The fifth heavy-hole miniband of a Ge/SiGe superlattice with eight layers in 18.8 nm

At zero in-plane momentum, a heavy hole's envelope u(z) has H = −(d/dz) p (d/dz) + V, with p = (38.1/m) meV nm² for a relative mass m. These model layers repeat without end:

layer | material | d (nm) | V (meV) | m
1 | Si0.3Ge0.7 | 0.8 | 210 | 0.22
2 | Ge | 3 | 0 | 0.2
3 | Si0.3Ge0.7 | 1 | 210 | 0.22
4 | Ge | 3.5 | 0 | 0.2
5 | Si0.3Ge0.7 | 2 | 210 | 0.22
6 | Ge | 4 | 0 | 0.2
7 | Si0.3Ge0.7 | 2 | 210 | 0.22
8 | Ge | 2.5 | 0 | 0.2

Enclose miniband 5 for all Bloch vectors, in meV.

All bounds are rounded outwards (lower ones down, upper ones up). Widths, gaps and percentages come from the printed bounds.

A free (Neumann) cut lets u jump, so it can only lower the levels. A hard (Dirichlet) one forces u = 0, and can only raise them. Neither leaves any dependence on the Bloch vector. Cutting all eight interfaces leaves boxes with levels V + p(jπ/d)², from j = 0 if free and j = 1 if hard. Here p ≈ 173.182, 190.50, 173.182, 190.50, 173.182, 190.50, 173.182, 190.50 and pπ²/d² ≈ 2670.7, 208.91, 1709.2, 153.48, 427.31, 117.51, 427.31, 300.83. Rounded outwards, the free levels start 0, 0, 0, 0, 117, 153 and the hard ones 118, 154, 209, 301, 471, 614.

Cutting through the middles of layers 1, 3, 5 and 7 leaves four wells.

between layers | lowest free levels ≥ | lowest hard levels ≤
1 and 3 | 39.8, 209.3 | 122.9, 492.6
3 and 5 | 43.0, 178.3 | 81.5, 323.2
5 and 7 | 43.3, 159.4, 323.5 | 59.8, 236.7, 522.2
7 and 1 | 56.9, 250.5 | 135.7, 532.6

Sorted, these put miniband 5 in [159.4, 236.7] and miniband 6 above 178.3, which doesn't separate them.

Each level is certified by a count. A layer's solution with end values u and w gives ⟨H − E⟩ = a(u² + w²) − 2buw, where q = √(|E − V|/p), a = pq cot qd and b = pq/sin qd (hyperbolic if E < V). Adding these forms gives an exact Schur complement, a cyclic matrix in which neighbouring interfaces couple by −b (the last by +b if u is antiperiodic). So the levels below E number Σ ⌊qd/π⌋, over layers with E > V, plus that matrix's negative pivots (Wittrick–Williams).

By Floquet theory the bottom of miniband 5 is the fifth periodic level. At E = 179.2, with p and q unrounded in the later columns:

layer | E − V | q | qd | a | b
1 | −30.8 | 0.4217 | 0.337 | 224.629 | 212.424
2 | 179.2 | 0.9699 | 2.910 | −782.303 | 803.825
3 | −30.8 | 0.4217 | 0.422 | 183.329 | 168.153
4 | 179.2 | 0.9699 | 3.395 | 714.599 | −738.098
5 | −30.8 | 0.4217 | 0.843 | 106.212 | 77.117
6 | 179.2 | 0.9699 | 3.880 | 203.181 | −274.628
7 | −30.8 | 0.4217 | 0.843 | 106.212 | 77.117
8 | 179.2 | 0.9699 | 2.425 | −211.994 | 281.210

From the interface before layer 1, the diagonal is 12.635, −557.674, −598.974, 897.928, 820.811, 309.393, 309.393, −105.782 and the corner entry −281.210. These rounded entries have pivots 12.6, −4129, −442, 962, 254, 286, 45.7, 2.5, of the same signs as the exact ones, so the count is 2 + 2 = 4 and the bottom is above 179.2.

The top of miniband 5 is the fifth antiperiodic level. At E = 188.2:

layer | E − V | q | qd | a | b
1 | −21.8 | 0.3548 | 0.284 | 222.260 | 213.598
2 | 188.2 | 0.9939 | 2.982 | −1175.109 | 1190.266
3 | −21.8 | 0.3548 | 0.355 | 180.388 | 169.601
4 | 188.2 | 0.9939 | 3.479 | 540.055 | −572.286
5 | −21.8 | 0.3548 | 0.710 | 100.659 | 79.730
6 | 188.2 | 0.9939 | 3.976 | 171.717 | −255.614
7 | −21.8 | 0.3548 | 0.710 | 100.659 | 79.730
8 | 188.2 | 0.9939 | 2.485 | −245.624 | 310.134

From the interface before layer 1, the diagonal is −23.364, −952.849, −994.721, 720.443, 640.714, 272.376, 272.376, −144.965 and the corner entry 310.134. These rounded entries have pivots −23.4, 1000, −2412, 732, 194, 240, −0.40, 385, of the same signs as the exact ones, so the count is 2 + 3 = 5 and the top is below 188.2.

Bisecting on the same count gives the levels for each choice of cut:

cut at | bottom ≥ | top ≤ | excess over the last row's width | time
every interface | 117 | 471 | 3878% | –
every barrier | 159.4 | 236.7 | 769% | 0.8 s
middle of layer 1 only | 179.16 | 188.67 | 6.9% | 88 ms on average
middle of layer 2 only | 120.2 | 212.9 | 942% | –
middle of layer 3 only | 175.7 | 189.0 | 49% | –
middle of layer 4 only | 114.7 | 214.3 | 1019% | –
middle of layer 5 only | 173.9 | 206.5 | 266% | –
middle of layer 6 only | 110.5 | 191.1 | 806% | –
middle of layer 7 only | 170.0 | 196.4 | 197% | –
middle of layer 8 only | 119.9 | 216.5 | 985% | –
no cut | 179.23 | 188.13 | – | 0.1 s

The free cut in layer 7 loses about 9.2 at the bottom. Adding γu² just after it and subtracting γu² just before it changes nothing in the uncut crystal, but makes the bound 176.56 at γ = −50, 179.23 at γ = −100 and 151.28 at γ = −200 meV nm. These γ are chosen from the uncut crystal's edge state, as about half, once and twice its p(du/dz)/u ≈ −100 there.

With no cut, the bottom is also at most 179.24 and the top at least 188.12, so the width lies in [8.88, 8.90]. Miniband 4 ends in [109.96, 109.97], so the gap below lies in [69.26, 69.28]. Miniband 6 starts in [218.15, 218.16], so the gap above lies in [30.02, 30.04].